Temple and Lehmann bounds for a power plus a logarithm in the s wave

In the continuum in three dimensions, H = −∇² + V(r) (ħ = 1, mass ½), with V(r) = √r + 15 ln r. Bound the lowest level E with ℓ = 0, using N-term polynomials in r times r e^(−3r) or in r² times r e^(−2.5r²) as reduced radial functions. Errors are relative to the kinetic energy.

Bounds are rounded outwards (lower ones down, upper ones up), and Temple's parameter ρ is rounded down. Errors and the gap come from the printed numbers.

Temple's bound, E ≥ ⟨H⟩ − σ²/(ρ − ⟨H⟩) with σ² = ⟨H²⟩ − ⟨H⟩², follows from (H − E)(H − ρ) ≥ 0. It needs a ρ above ⟨H⟩ and no higher than the rest of this sector's spectrum. Interval arithmetic shows V ≥ 11.33 − 11.1/r. That Coulomb potential, a constant plus −b/r with b = 11.1, adds −b²/(2n + 2)² to that constant for n nodes. It therefore has its second level at 11.33 − (11.1/4)² ≈ 3.629, so take ρ = 3.6. For reference, node counting gives −3.9566383 < E < −3.9566382, with a kinetic energy near 7.67. The tables give the N-term Ritz upper bound, that state's variance and Temple bound, and Lehmann's lower bound. Brackets give errors from the middle of the node count's interval.

For u = r e^(−3r), Hu/u = 6/r − 9 + √r + 15 ln r. ⟨1/r⟩ = 3, ⟨√r⟩ = 5√6 √π/32 ≈ 0.678376 and ⟨ln r⟩ ≈ −0.868975, so ⟨H⟩ ≈ −3.35625. The square is 36/r² − 108/r + 12/√r + 81 − 18√r + r + 225 ln²(r) + 180 ln(r)/r − 270 ln r + 30√r ln r, so ⟨H²⟩ ≈ 648.0 − 324.0 + 19.5 + 81.0 − 12.2 + 0.5 + 258.8 − 739.2 + 234.6 − 14.0 ≈ 153.0 and σ² ≈ 141.7. Temple subtracts 141.7/6.956 ≈ 20.37.
With u normalized and ru added, the matrices of 1, H and H² are S ≈ [[1, 0.5], [0.5, 0.333333]], H ≈ [[−3.35625, −2.12159], [−2.12159, −0.131419]] and G ≈ [[152.951, −45.0142], [−45.0142, 31.26]]. From the unrounded entries, Ritz's equation is λ² − 10.4571λ − 48.7210 ≈ 0. Lehmann's bound, the best Temple bound in the span, is the root below ρ of det(G − ρH − λ(H − ρS)), here λ² − 119.928λ − 627.742 ≈ 0.
N | Ritz | its σ² | its Temple bound | Lehmann
1 | −3.35 (7.9%) | 142 | −23.8 (259%) | −23.8 (259%)
2 | −3.49 (6.1%) | 76.2 | −14.3 (135%) | −5.03 (14%)
3 | −3.897 (0.78%) | 7.55 | −4.91 (12%) | −4.12 (2.1%)
4 | −3.9552 (0.019%) | 0.0575 | −3.9629 (0.082%) | −3.9628 (0.080%)
6 | −3.95642 (0.0028%) | 0.0309 | −3.9606 (0.052%) | −3.9602 (0.046%)
8 | −3.956624 (0.00019%) | 0.0727 | −3.9663 (0.13%) | −3.9598 (0.041%)
At N = 8 (0.2 s), the Ritz state's innermost 1% of probability carries 98% of σ², and its outermost 1% carries under 1%. The node count's ρ = 8.4 would take Lehmann's bound to −3.9584 (0.023%).

For u = r e^(−2.5r²), Hu/u = 15 + √r − 25r² + 15 ln r. ⟨√r⟩ ≈ 0.693518, ⟨r²⟩ = 0.3 and ⟨ln r⟩ ≈ −0.786474, so ⟨H⟩ ≈ −3.60359. The square is 225 + 30√r + r − 750r² − 50r^(5/2) + 625r⁴ + 225 ln²(r) + 450 ln r + 30√r ln r − 750r² ln r, so ⟨H²⟩ ≈ 225.0000 + 20.8055 + 0.5046 − 225.0000 − 12.1366 + 93.7500 + 191.7544 − 353.9133 − 14.1682 + 101.9566 ≈ 28.553 and σ² ≈ 15.57. Temple subtracts 15.57/7.204 ≈ 2.161.
Adding r²u gives S ≈ [[1, 0.3], [0.3, 0.15]], H ≈ [[−3.60359, −1.0464], [−1.0464, 0.388936]] and G ≈ [[28.5532, 8.68821], [8.68821, 12.9896]]. From the unrounded entries, Ritz's equation is λ² − 7.93730λ − 41.6087 ≈ 0. Lehmann's is λ² − 10.7152λ − 94.9887 ≈ 0.
N | Ritz | its σ² | its Temple bound | Lehmann
1 | −3.60 (4.6%) | 15.6 | −5.77 (24%) | −5.77 (24%)
2 | −3.60 (4.6%) | 15.6 | −5.77 (24%) | −5.77 (24%)
3 | −3.881 (0.99%) | 7.33 | −4.87 (12%) | −4.77 (11%)
4 | −3.896 (0.79%) | 6.38 | −4.75 (10%) | −4.69 (9.6%)
6 | −3.935 (0.28%) | 3.66 | −4.43 (6.2%) | −4.40 (5.8%)
8 | −3.9463 (0.13%) | 2.443 | −4.28 (4.2%) | −4.26 (4.0%)
At N = 8 (1.0 s), the Ritz state's innermost 1% of probability carries 55% of σ², and its outermost 1% carries 4%.

With ρ = 3.6, the tables give at best −3.9598 ≤ E ≤ −3.956624, a gap of 0.041%.